Is there a complete gap above band 6 of a rectangular lattice with plane group pg?

An atom in the infinite continuum has H = −∇² + V with

V = −2.5 sin x sin y − 3 sin x cos y − 2 sin 2x cos y.

The coordinates are the phases bᵢ·r of the cell's reciprocal basis, so ∇² = ∂x² + 1.5∂y², with energies in units of ħ²b₁²/2m. Reciprocal vectors G = (h, j) have integer entries, and |G|² = h² + 1.5j². Bound Δ = min E₇(k) − max E₆(k), over the whole Brillouin zone of the primitive cell.

Bounds are rounded outwards (lower ones down, upper ones up), and squared distances are rounded up. Percentages and bounds on Δ come from the printed numbers, unless marked “before rounding” or “by slope”.

Term by term V ≥ −(2.5×1 + 3×1 + 2×1) = −7.5, and subdividing the cell proves V ≥ v = −4.85. Treated as separate oscillators (uncertified), the wells give Δ ≈ 2.6.

well at (in units of π) | per primitive cell | V | curvatures κ | quanta √(2κ) | lowest level
(0.34, 0.15) | 2 | −4.84 | 6.35, 10.3 | 3.56, 4.54 | −0.79

Symmetry and time reversal leave 1/4 of the zone, a quadrilateral with corners Γ = (0, 0), X = (1/2, 0), Y = (0, 1/2) and S = (1/2, 1/2), where |k|² ≤ 5/8. Plane waves up to a cutoff give upper bounds. On the rest H(k) ≥ d(G) = (|G| − |k|max)² − 4.85. If every d exceeds 3, subtracting Σ V|G⟩⟨G|V/(d − 3) over them (Schur) gives a lower matrix, whose levels below 3 are lower bounds at every k. Where a coarse search puts the edges, the two matrices give:

G² up to | waves | least d | E₆ at Γ | E₇ at Γ
4 | 11 | (√5.5 − 0.791)² − 4.85 ≈ −2.4 | ≤ 2.397, no lower bound | ≤ 2.553, no lower bound
9 | 23 | (√10 − 0.791)² − 4.85 ≈ 0.8 | ≤ 2.038, no lower bound | ≤ 2.197, no lower bound
17.5 | 51 | (√22 − 0.791)² − 4.85 ≈ 10.4 | [1.8814, 1.8855] | [2.1285, 2.1308]
38.5 | 103 | (√40 − 0.791)² − 4.85 ≈ 25.8 | [1.883757, 1.883772] | [2.129795, 2.129801]

With 103 waves, the symmetry points and corners show that Δ ≤ 2.13 − 1.883 = 0.247:

k | levels for V = 0 | lower bands, roughly | E₆ | E₇
Γ | 0, 1 (×2), 3/2 (×2), 5/2 (×4) | −1.51, −1.30, 0.45, 0.87, 1.71 | [1.883, 1.884] | [2.129, 2.130]
X | 1/4 (×2), 7/4 (×4), 9/4 (×2) | −1.47, −1.35, 0.56, 0.91, 1.30 | [1.576, 1.577] | [2.695, 2.697]
Y | 3/8 (×2), 11/8 (×4), 27/8 (×2) | −1.40, −1.40, 0.67, 0.67, 1.36 | [1.359, 1.360] | [2.939, 2.940]
S | 5/8 (×4), 21/8 (×4) | −1.40, −1.40, 0.57, 0.57, 1.82 | [1.820, 1.821] | [2.193, 2.195]

In between, use that H(k) − |k|² is affine in k. Cut the domain into six cells and freeze the six lowest states of each centre. Their top Ritz value is at least E₆ and convex in k, so the corners prove E₆ ≤ 2.035:

corners | top Ritz value there
Γ, (0, 1/4), (1/4, 1/4) | 2.001, 1.594, 1.889
Γ, X, (1/4, 1/4) | 2.035, 1.642, 2.015
(0, 1/4), Y, (1/4, 1/4) | 1.574, 1.408, 1.912
(1/4, 1/4), Y, S | 1.918, 1.412, 1.990
(1/4, 1/4), X, (1/2, 1/4) | 2.008, 1.655, 1.763
(1/4, 1/4), (1/2, 1/4), S | 1.944, 1.814, 2.018

For E₇, cut the domain afresh, and in each cell add to the lower matrix a large multiple of the projector on the centre's six lowest states. That has rank six, so the least eigenvalue μ is still at most E₇. For any point c, μ − |k − c|² is concave in k, so its least value at the corners bounds the whole cell. With rounded entries this gives E₇ ≥ 1.944:

corners | μ there | c | squared distance to c | least difference
Γ, (0, 1/4), (1/4, 1/4) | 2.000, 2.400, 2.132 | (0.02, 0.02) | 0.001, 0.080, 0.133 | 1.999
Γ, (1/4, 0), (1/4, 1/4) | 1.995, 2.357, 2.093 | (0.05, 0.05) | 0.007, 0.044, 0.100 | 1.988
(0, 1/4), Y, (1/4, 1/4) | 2.425, 2.903, 2.069 | (1/4, 1/4) | 0.063, 0.157, 0 | 2.069
(1/4, 0), X, (1/4, 1/4) | 2.400, 2.666, 1.991 | (1/4, 1/4) | 0.094, 0.157, 0 | 1.991
(1/4, 1/4), Y, S | 2.094, 2.874, 2.025 | (0.43, 0.43) | 0.081, 0.193, 0.013 | 2.012
(1/4, 1/4), X, S | 2.029, 2.543, 1.957 | (0.43, 0.43) | 0.081, 0.283, 0.013 | 1.944

Conversely, E₆ ≥ 1.883757 at Γ and E₇ ≤ 2.128352 at about (0.027, 0), found by the bisection below, so Δ ≤ 0.244595. The slack is the distance to that, as a share of its size. Now bisect the worst cell repeatedly, each half keeping its parent's bound if that is better. Here the corner values and distances aren't rounded. For comparison, the last column uses only that √(E + 4.85) has slope at most 1 in k, with at least as many cells.

cells | max E₆ ≤ | min E₇ ≥ | Δ ≥ | slack | time | Δ ≥, by slope
2 + 2 | 2.276 | 1.758 | −0.518 | 312% | 52 ms | −4.058
6 + 6 | 2.035 | 1.945 | −0.090 | 137% | 0.2 s | −2.263
24 + 24 | 1.934 | 2.069 | 0.135 | 45% | 0.99 s | −0.914
100 + 100 | 1.88378 | 2.12778 | 0.24400 | 0.24% | 4.1 s | −0.249
100 + 400 | 1.883773 | 2.128344 | 0.244571 | 0.0098% | 13 s | 0.074

So 0.244571 ≤ Δ ≤ 0.244595, and the gap is complete. Before rounding, the cutoff's uncertainty in the two levels behind the upper bound makes up nearly all of this interval. Discarding the cells whose bounds rule them out puts the maximum within 0.13 of Γ and the minimum within 0.010 of (0.027, 0), up to symmetry. The oscillator estimate is about 11 times the gap.

The same proof at other depths gives:

V scaled by | max E₆ | min E₇ | Δ
0.25 | [2.570, 2.573] | [2.069, 2.071] | [−0.504, −0.499]
0.5 | [2.386, 2.387] | [2.157, 2.159] | [−0.230, −0.227]
0.75 | [2.147, 2.148] | [2.164, 2.166] | [0.016, 0.019]
1 | [1.883757, 1.883773] | [2.128344, 2.128352] | [0.244571, 0.244595]

The gap opens between 0.5 and 0.75 times this depth.